The hyperfine ground state of a copper complex with 13 nuclei

A spin 1/2, S₁, has H = Σ A S₁·I (model values, MHz) with 1 × ⁶³Cu (I = 3/2, A = 6), 8 × ³⁵Cl (I = 3/2, A = 4) and 4 × ³¹P (I = 1/2, A = −5). Bound the lowest energy E₀.

Bounds are rounded outwards (lower ones down, upper ones up), term by term in the sums for δ. Errors come from the printed bounds.

E₀ is at least the sum of the minima of H's parts, and for spins a ≤ b a dot product lies between −a(b+1) and ab. Nucleus by nucleus, E₀ ≥ −6×(1/2)×(3/2 + 1) − 8×4×(1/2)×(3/2 + 1) − 4×5×(1/2)×(1/2) = −52.5.

Call the groups' total spins S₂ to S₄. A star of bonds has no sign problem, so by Perron–Frobenius the ground state has each at its largest size, K = 3/2 for S₂, 8×3/2 = 12 for S₃ and 4×1/2 = 2 for S₄. Lieb–Mattis gives its total spin, S = |3/2 + 12 − 2 − 1/2| = 11. The collinear state gives E₀ ≤ −(1/2)×(6×3/2 + 4×12 + 5×2) = −33.5, and group by group E₀ ≥ −6×(1/2)×(3/2 + 1) − 4×(1/2)×(12 + 1) − 5×(1/2)×2 = −38.5.

Slice the couplings into nested layers, each with one coupling to a sum of spins S(…):
  2 S₁·S₂ ≥ −2×(1/2)×(3/2 + 1) = −2.5
  4 S₁·S(2,3) ≥ −4×(1/2)×(27/2 + 1) = −29
  −5 S₁·S₄ ≥ −5×(1/2)×2 = −5
So E₀ ≥ −36.5.

The negative couplings give at least −5, and the positive ones can be treated better. For spin 1/2 and A > 0 the ground state has every group up and the central spin down, mixed with single flip-flops. Its energy is −ΣAK/2 − δ, where the secular equation reads δ = Σ A²K/(2ΣAK + 2δ − A). Here 2ΣAK = 114 and A²K = 6²×3/2 = 54, 4²×12 = 192. The right side falls with δ, so upper and lower bounds alternate, starting from half the largest A:
  δ ≤ 3 gives δ ≥ 54/114 + 192/116 ≥ 0.473 + 1.655 = 2.128
  δ ≥ 2.128 gives δ ≤ 54/112.256 + 192/114.256 ≤ 0.482 + 1.681 = 2.163
  δ ≤ 2.163 gives δ ≥ 54/112.326 + 192/114.326 ≥ 0.4807 + 1.6794 = 2.1601
  δ ≥ 2.1601 gives δ ≤ 54/112.3202 + 192/114.3202 ≤ 0.4808 + 1.6795 = 2.1603
So E₀ ≥ −5 − (114/4 + 2.1603) = −35.6603.

From above, couple spins of sizes a and b to c (a ⊗ b → c), step by step. In a coupled state Sᵢ acts as gᵢS(X) (projection theorem), with g = 1 at first. Joining X to Y adds the energy G times the product S(X)·S(Y), where G = Σ A gᵢgⱼ over the bonds between them:
  Align S(1,4) to 5/2: g = 1/5 for spin 1/2 and 4/5 for spin 2, inner bonds −5×1 = −5.
  Align S(2,3) to 27/2: g = 1/9 for spin 3/2 and 8/9 for spin 12.
  S(1,4) with S(2,3), 5/2 ⊗ 27/2 → 11: product (132 − 8.75 − 195.75)/2 = −36.25, G = 6×(1/9)×(1/5) + 4×(1/5)×(8/9) = 38/45, energy −551/18.
So E₀ ≤ −5 − 551/18 = −641/18, with S = 11.

Diagonalizing 31 states certifies −35.6556 ≤ E₀ ≤ −35.6555 MHz. Measured from the upper end, and relative to the 2.1555 that it gains below the collinear state, the errors are 781% for nuclei, 132% for groups, 39% for layers, 0.22% for δ and 2.1% for the coupled state. At total Sᶻ = 11, ⟨Sᶻ⟩ ≈ −0.458 for S₁, 1.466 for S₂, 11.824 for S₃ and −1.833 for S₄, which add up to it apart from rounding.